Contact forces on a line: energy bounds for ABC with masses 3 : 6 : 1

Particles on a continuous line, at zero total momentum, have H = Σpᵢ²/2mᵢ − Σgᵢⱼ δ(xᵢ − xⱼ), with ħ = 1, masses m_A = 3, m_B = 6 and m_C = 1, and couplings g_AC = 2, g_BC = 2 and g_AB = 1, 2 or 5. Bound the bottom E of the spectrum of ABC, and test its stability.

Bounds given as decimals are rounded outwards (lower ones down, upper ones up), and decimal values of ε down. Percentages come from the printed numbers.

Pairs. If the kinetic energy is shared out as Σaᵢⱼpᵢⱼ², with pᵢⱼ conjugate to xᵢ − xⱼ, each attractive pair contributes at least −g²/4a. With μ the reduced mass, the naive a = 1/(4μ) drops the pairs' overall motion, and Hall and Post's a = (mᵢ + mⱼ)/(2μΣm) does not. Their optimized version also mixes spectators' momenta into each pᵢⱼ (particles are numbered alphabetically). Percentages are gaps to the best upper bound, relative to its size.
For g_AB = 1, the attractive pairs AB, AC and BC get a = (1/8, 1/3, 7/24) and E ≥ −2 − 3 − 24/7 = −59/7 (46%), or a = (9/40, 4/15, 49/120) and E ≥ −10/9 − 15/4 − 120/49 ≥ −7.311 (26%). With p₁₂ = (p₁ − p₂)/2 − (1/10)p₃, p₁₃ = (p₁ − p₃)/2 + (1/8)p₂ and p₂₃ = (p₂ − p₃)/2 + (3/14)p₁, the shares can be a = (0.1604, 0.4051, 0.3994), rounded down, and E ≥ −6.531 (13%).
For g_AB = 2, the attractive pairs AB, AC and BC get a = (1/8, 1/3, 7/24) and E ≥ −8 − 3 − 24/7 = −101/7 (54%), or a = (9/40, 4/15, 49/120) and E ≥ −40/9 − 15/4 − 120/49 ≥ −10.644 (14%). With p₁₂ = (p₁ − p₂)/2 − (1/10)p₃, p₁₃ = (p₁ − p₃)/2 + (7/26)p₂ and p₂₃ = (p₂ − p₃)/2 + (1/3)p₁, the shares can be a = (0.22188, 0.35028, 0.34056), rounded down, and E ≥ −10.299 (9.9%).
For g_AB = 5, the attractive pairs AB, AC and BC get a = (1/8, 1/3, 7/24) and E ≥ −50 − 3 − 24/7 = −395/7 (81%), or a = (9/40, 4/15, 49/120) and E ≥ −250/9 − 15/4 − 120/49 ≥ −33.98 (9.0%). With p₁₂ = (p₁ − p₂)/2 − (3/22)p₃, p₁₃ = (p₁ − p₃)/2 + (85/198)p₂ and p₂₃ = (p₂ − p₃)/2 + (11/24)p₁, the shares can be a = (0.2480, 0.2929, 0.2975), rounded down, and E ≥ −31.98 (2.6%).

Orderings. Cut space into the orderings of the particles, and split each contact's g into shares y and y′ for the two orderings that meet there. In one ordering, give the particles numbers u that step up by y from left to right. Completing the squares |∂ᵢΨ + 2mᵢuᵢΨ|², with Σmu shifted to 0, absorbs those shares and leaves the energy ε = −2[Σmu² − (Σmu)²/Σm], so E ≥ min ε. One choice is y = g/2. Another is Barta's, 2mᵢuᵢ = −∂ᵢ ln ψ for ψ = exp(−Σκᵢⱼ|xᵢ − xⱼ|) with κ = μg, and then ε is ψ's local energy. Mirror images are counted together.
For g_AB = 1, κ = 2 (AB), 3/2 (AC) and 12/7 (BC).
ordering | ε for y = g/2 | 2mu from ψ | its ε
ABC | −69/20 | −7/2, 2/7, 45/14 | −101/14
ACB | −81/5 | −7/2, −3/14, 26/7 | −45/14
BAC | −21/5 | −26/7, 1/2, 45/14 | −89/14
Halving is limited by ACB, where u = (0, 1, 2) and E ≥ −2[25 − 13²/10] = −81/5 (180%). Barta's choice is limited by ABC, and gives E ≥ −101/14 (25%).
For g_AB = 2, κ = 4 (AB), 3/2 (AC) and 12/7 (BC).
ordering | ε for y = g/2 | 2mu from ψ | its ε
ABC | −36/5 | −11/2, 16/7, 45/14 | −149/14
ACB | −81/5 | −11/2, −3/14, 40/7 | −109/14
BAC | −9 | −40/7, 5/2, 45/14 | −125/14
Halving is limited by ACB, where u = (0, 1, 2) and E ≥ −2[25 − 13²/10] = −81/5 (73%). Barta's choice is limited by ABC, and gives E ≥ −149/14 (14%).
For g_AB = 5, κ = 10 (AB), 3/2 (AC) and 12/7 (BC).
ordering | ε for y = g/2 | 2mu from ψ | its ε
ABC | −621/20 | −23/2, 58/7, 45/14 | −461/14
ACB | −81/5 | −23/2, −3/14, 82/7 | −67/2
BAC | −189/5 | −82/7, 17/2, 45/14 | −401/14
Halving is limited by BAC, where u = (0, 5/2, 7/2) and E ≥ −2[31 − 11²/10] = −189/5 (21%). Barta's choice is limited by ACB, and gives E ≥ −67/2 (7.5%).

Best shares. Maximizing min ε, with y + y′ ≥ g at each contact, is a convex problem, whose solution is rounded here. The last column compares its multipliers with the orderings' probabilities in the best one-term trial state shown below, each rounded so that they add up to 1. For g_AB = 1:
ordering | y | ε | probability
ABC | 0.574, 1.395 | −5.848 | 0.410 / 0.380
ACB | 0.596, 0.605 | −5.846 | 0.232 / 0.278
BAC | 0.426, 1.404 | −5.855 | 0.358 / 0.342
So E ≥ −5.855, and with six decimals in y, E ≥ −5.850 (1.2%, 0.06 s).
For g_AB = 2:
ordering | y | ε | probability
ABC | 1.053, 1.308 | −9.390 | 0.426 / 0.407
ACB | 0.836, 0.692 | −9.400 | 0.201 / 0.214
BAC | 0.947, 1.164 | −9.390 | 0.373 / 0.379
So E ≥ −9.400, and with six decimals in y, E ≥ −9.392 (0.19%, 0.02 s).
For g_AB = 5:
ordering | y | ε | probability
ABC | 2.522, 0.945 | −31.19 | 0.455 / 0.443
ACB | 1.736, 1.055 | −31.19 | 0.129 / 0.122
BAC | 2.478, 0.264 | −31.17 | 0.416 / 0.435
So E ≥ −31.19, and with six decimals in y, E ≥ −31.178 (0.055%, 0.01 s).

Upper bounds. The state exp(−Σ c × gap between neighbours) is continuous if each rate c depends only on the two groups that the gap separates, and an ordering then has weight Π1/c, as does its mirror image.
For g_AB = 1, ψ has c = 7/2 (A|BC), 26/7 (B|AC) and 45/14 (C|AB), and the weighted mean of its ε gives E ≤ −5.693. Rates (3.7, 4.1, 3) give −5.750, and a sum of six such terms gives −5.780 (0.6 s).
For g_AB = 2, ψ has c = 11/2 (A|BC), 40/7 (B|AC) and 45/14 (C|AB), and the weighted mean of its ε gives E ≤ −9.352. Rates (5.5, 5.9, 3.1) give −9.365, and a sum of six such terms gives −9.374 (0.5 s).
For g_AB = 5, ψ has c = 23/2 (A|BC), 82/7 (B|AC) and 45/14 (C|AB), and the weighted mean of its ε gives E ≤ −31.13. A sum of six such terms gives −31.161 (0.3 s).

Result. The same method bounds the fragments, whose energies are the break-up thresholds. For g_AB = 1, −5.850 ≤ E ≤ −5.780. The thresholds obey E(BC) ≥ −12/7, E(AC) ≥ −3/2 and E(AB) ≥ −1, so ABC is stable by at least 4.0. For g_AB = 2, −9.392 ≤ E ≤ −9.374. The thresholds obey E(AB) ≥ −4, E(BC) ≥ −12/7 and E(AC) ≥ −3/2, so ABC is stable by at least 5.3. For g_AB = 5, −31.178 ≤ E ≤ −31.161. The thresholds obey E(AB) ≥ −25, E(BC) ≥ −12/7 and E(AC) ≥ −3/2, so ABC is stable by at least 6.1.